Staging in an intercalation compound, with V₄, V₅, V₆, V₇, V₈, W and μ

Each gallery of an infinite layered host is empty or full, n = 0 or 1, and full galleries must be at least 4 apart. The energy is the sum over i of w = V₄nᵢ₋₄nᵢ + V₅nᵢ₋₅nᵢ + V₆nᵢ₋₆nᵢ + V₇nᵢ₋₇nᵢ + V₈nᵢ₋₈nᵢ + Wnᵢ₋₈nᵢ₋₄nᵢ − μnᵢ. Bound the least energy per gallery, E₀, over all sequences, for (V₄, V₅, V₆, V₇, V₈, W, μ) = (−2, 2, 2, 1, 2, 2, 11), (3, −2, −1, 1, −1, 2, 4) and (2, 1, 2, 1, 2, 2, 6).

A sequence is a walk v → v′ on 19 states, the last eight symbols, and w(x) is the cost of appending x, with × if that is forbidden. For any function u, u(v′) − u(v) telescopes, so E₀ ≥ min [w + u(v′) − u(v)] over all steps. Any cycle's mean cost is an upper bound, and the best u reaches the minimum mean cycle.

For (−2, 2, 2, 1, 2, 2, 11), no step is cheaper than appending 1 to 00001000, so E₀ ≥ −2 − 11 = −13. Let fₖ(v) = min [w + fₖ₋₁(v′)], with f₀ = 0, be the least cost of k steps from v.

v | w(0) | w(1) | f₁ | f₂ | f₃ | f₄ | f₅ | f₆ | f₇ | f₈
00000000 | 0 | −11 | −11 | −11 | −11 | −11 | −24 | −24 | −24 | −24
00000001 | 0 | × | 0 | 0 | 0 | −13 | −13 | −13 | −13 | −22
00000010 | 0 | × | 0 | 0 | −13 | −13 | −13 | −13 | −22 | −22
00000100 | 0 | × | 0 | −13 | −13 | −13 | −13 | −22 | −22 | −22
00001000 | 0 | −13 | −13 | −13 | −13 | −13 | −22 | −22 | −22 | −23
00010000 | 0 | −9 | −9 | −9 | −10 | −10 | −22 | −22 | −23 | −23
00010001 | 0 | × | 0 | 0 | 0 | −9 | −9 | −9 | −10 | −18
00100000 | 0 | −9 | −9 | −10 | −10 | −11 | −22 | −23 | −23 | −24
00100001 | 0 | × | 0 | 0 | 0 | −13 | −13 | −13 | −13 | −22
00100010 | 0 | × | 0 | 0 | −9 | −9 | −9 | −10 | −18 | −22
01000000 | 0 | −10 | −10 | −10 | −11 | −11 | −23 | −23 | −24 | −24
01000001 | 0 | × | 0 | 0 | 0 | −13 | −13 | −13 | −13 | −22
01000010 | 0 | × | 0 | 0 | −13 | −13 | −13 | −13 | −22 | −22
01000100 | 0 | × | 0 | −9 | −9 | −9 | −10 | −18 | −22 | −22
10000000 | 0 | −9 | −9 | −11 | −11 | −11 | −22 | −24 | −24 | −24
10000001 | 0 | × | 0 | 0 | 0 | −13 | −13 | −13 | −13 | −22
10000010 | 0 | × | 0 | 0 | −13 | −13 | −13 | −13 | −22 | −22
10000100 | 0 | × | 0 | −13 | −13 | −13 | −13 | −22 | −22 | −22
10001000 | 0 | −9 | −9 | −9 | −9 | −10 | −18 | −22 | −22 | −23

Cutting the walk into free pieces of k steps gives E₀ ≥ min fₖ/k = −13, −13/2, −13/3, −13/4, −24/5, −4, −24/7, −3. Karp's algorithm finds the cycle (000010001), which gives E₀ ≤ −22/9, leaving gaps of 432%, 166%, 77%, 33%, 96%, 64%, 40%, 23%. Gaps are relative to the full range of the energy per gallery, from the minimum to the maximum mean cycle, 22/9. Take u = min [fₖ + (22/9)k] over k = 0 to 8. Then no excess Δ = w + u(v′) − u(v) + 22/9 is negative:

v | u | Δ(0) | Δ(1)
00000000 | −106/9 | 22/9 | 0
00000001 | −29/9 | 0 | ×
00000010 | −17/3 | 0 | ×
00000100 | −73/9 | 0 | ×
00001000 | −95/9 | 29/9 | 0
00010000 | −88/9 | 22/9 | 0
00010001 | 0 | 0 | ×
00100000 | −88/9 | 13/9 | 0
00100001 | −29/9 | 0 | ×
00100010 | −22/9 | 0 | ×
01000000 | −97/9 | 31/9 | 0
01000001 | −29/9 | 0 | ×
01000010 | −17/3 | 0 | ×
01000100 | −44/9 | 0 | ×
10000000 | −88/9 | 4/9 | 0
10000001 | −29/9 | 0 | ×
10000010 | −17/3 | 0 | ×
10000100 | −73/9 | 0 | ×
10001000 | −22/3 | 0 | 7/9

Δ vanishes along 00010001 → 00100010 → 01000100 → 10001000 → 00010000 → 00100001 → 01000010 → 10000100 → 00001000 → 00010001, which repeats (000010001), with spacings 5 and 4, so E₀ = (V₄ + V₅ − 2μ)/9 = −22/9. No other cycle ties. A cheapest fault, …(000010001) 0001 (000010001)…, pays 7/9 on 10001000 → 00010001. Now vary μ alone. As E₀ is concave, certificates at the crossings and limits (not shown) prove the whole table.

a ground state | E₀ | range
(0) | 0 | μ ≤ −1
(0000000010001) | (−2 − 2μ)/13 | −1 ≤ μ ≤ 9/4
(000010001) | −2μ/9 | 9/4 ≤ μ ≤ 18
(0001) | (2 − μ)/4 | μ ≥ 18

For (3, −2, −1, 1, −1, 2, 4), no step is cheaper than appending 1 to 00010000, so E₀ ≥ −2 − 4 = −6.

v | w(0) | w(1) | f₁ | f₂ | f₃ | f₄
00000000 | 0 | −4 | −4 | −4 | −4 | −4
00000001 | 0 | × | 0 | 0 | 0 | −1
00000010 | 0 | × | 0 | 0 | −1 | −6
00000100 | 0 | × | 0 | −1 | −6 | −6
00001000 | 0 | −1 | −1 | −6 | −6 | −6
00010000 | 0 | −6 | −6 | −6 | −6 | −6
00010001 | 0 | × | 0 | 0 | 0 | 0
00100000 | 0 | −5 | −5 | −5 | −5 | −5
00100001 | 0 | × | 0 | 0 | 0 | −1
00100010 | 0 | × | 0 | 0 | 0 | −6
01000000 | 0 | −3 | −3 | −5 | −5 | −5
01000001 | 0 | × | 0 | 0 | 0 | −1
01000010 | 0 | × | 0 | 0 | −1 | −6
01000100 | 0 | × | 0 | 0 | −6 | −6
10000000 | 0 | −5 | −5 | −5 | −5 | −5
10000001 | 0 | × | 0 | 0 | 0 | −1
10000010 | 0 | × | 0 | 0 | −1 | −6
10000100 | 0 | × | 0 | −1 | −6 | −6
10001000 | 0 | 0 | 0 | −6 | −6 | −6

So E₀ ≥ min fₖ/k = −6, −3, −2, −3/2. Karp's algorithm finds the cycle (00001), which gives E₀ ≤ −6/5, leaving gaps of 400%, 150%, 67%, 25%. Gaps are relative to the full range, 6/5. Take u = min [fₖ + (6/5)k] over k = 0 to 4. Then no excess Δ = w + u(v′) − u(v) + 6/5 is negative:

v | u | Δ(0) | Δ(1)
00000000 | −14/5 | 6/5 | 0
00000001 | 0 | 0 | ×
00000010 | −6/5 | 0 | ×
00000100 | −12/5 | 0 | ×
00001000 | −18/5 | 0 | 19/5
00010000 | −24/5 | 11/5 | 0
00010001 | 0 | 0 | ×
00100000 | −19/5 | 12/5 | 0
00100001 | 0 | 0 | ×
00100010 | −6/5 | 0 | ×
01000000 | −13/5 | 0 | 4/5
01000001 | 0 | 0 | ×
01000010 | −6/5 | 0 | ×
01000100 | −12/5 | 0 | ×
10000000 | −19/5 | 11/5 | 0
10000001 | 0 | 0 | ×
10000010 | −6/5 | 0 | ×
10000100 | −12/5 | 0 | ×
10001000 | −18/5 | 0 | 24/5

Δ vanishes along 00100001 → 01000010 → 10000100 → 00001000 → 00010000 → 00100001, which repeats (00001), which is stage 5, so E₀ = (V₅ − μ)/5 = −6/5. No other cycle ties. A cheapest fault, …(00001) 00000100001 (00001)…, pays 11/5 on 00010000 → 00100000. Now vary μ alone.

a ground state | E₀ | range
(0) | 0 | μ ≤ −2
(00001) | (−2 − μ)/5 | −2 ≤ μ ≤ 23
(000010001) | (1 − 2μ)/9 | 23 ≤ μ ≤ 32
(0001) | (4 − μ)/4 | μ ≥ 32

For (2, 1, 2, 1, 2, 2, 6), no step is cheaper than appending 1 to 00000000, so E₀ ≥ −6.

v | w(0) | w(1) | f₁ | f₂ | f₃ | f₄
00000000 | 0 | −6 | −6 | −6 | −6 | −6
00000001 | 0 | × | 0 | 0 | 0 | −4
00000010 | 0 | × | 0 | 0 | −4 | −5
00000100 | 0 | × | 0 | −4 | −5 | −5
00001000 | 0 | −4 | −4 | −5 | −5 | −5
00010000 | 0 | −5 | −5 | −5 | −5 | −5
00010001 | 0 | × | 0 | 0 | 0 | 0
00100000 | 0 | −4 | −4 | −5 | −5 | −6
00100001 | 0 | × | 0 | 0 | 0 | −4
00100010 | 0 | × | 0 | 0 | 0 | −5
01000000 | 0 | −5 | −5 | −5 | −6 | −6
01000001 | 0 | × | 0 | 0 | 0 | −4
01000010 | 0 | × | 0 | 0 | −4 | −5
01000100 | 0 | × | 0 | 0 | −5 | −5
10000000 | 0 | −4 | −4 | −6 | −6 | −6
10000001 | 0 | × | 0 | 0 | 0 | −4
10000010 | 0 | × | 0 | 0 | −4 | −5
10000100 | 0 | × | 0 | −4 | −5 | −5
10001000 | 0 | 0 | 0 | −5 | −5 | −5

So E₀ ≥ min fₖ/k = −6, −3, −2, −3/2. Karp's algorithm finds the cycle (00001), which gives E₀ ≤ −1, leaving gaps of 500%, 200%, 100%, 50%. Gaps are relative to the full range, 1. Take u = min [fₖ + k] over k = 0 to 4. Then no excess Δ = w + u(v′) − u(v) + 1 is negative:

v | u | Δ(0) | Δ(1)
00000000 | −5 | 1 | 0
00000001 | 0 | 0 | ×
00000010 | −1 | 0 | ×
00000100 | −2 | 0 | ×
00001000 | −3 | 0 | 0
00010000 | −4 | 2 | 0
00010001 | 0 | 0 | ×
00100000 | −3 | 0 | 0
00100001 | 0 | 0 | ×
00100010 | −1 | 0 | ×
01000000 | −4 | 1 | 0
01000001 | 0 | 0 | ×
01000010 | −1 | 0 | ×
01000100 | −2 | 0 | ×
10000000 | −4 | 0 | 1
10000001 | 0 | 0 | ×
10000010 | −1 | 0 | ×
10000100 | −2 | 0 | ×
10001000 | −3 | 0 | 4

Δ vanishes along 00100001 → 01000010 → 10000100 → 00001000 → 00010000 → 00100001, which repeats (00001), which is stage 5, so E₀ = (V₅ − μ)/5 = −1. Other cycles, such as (000010001), have no excess either. In all, 10 steps on 9 states lie on such cycles. The largest eigenvalue of their adjacency matrix is the root 1.1074 of x⁹ − x⁴ − 1, whose logarithm, 0.102, is the residual entropy per gallery. Now vary μ alone.

a ground state | E₀ | range
(0) | 0 | μ ≤ 0
(000000001) | −μ/9 | 0 ≤ μ ≤ 9/4
(00001) | (1 − μ)/5 | 9/4 ≤ μ ≤ 6
(000010001) | (3 − 2μ)/9 | 6 ≤ μ ≤ 42
(0001) | (6 − μ)/4 | μ ≥ 42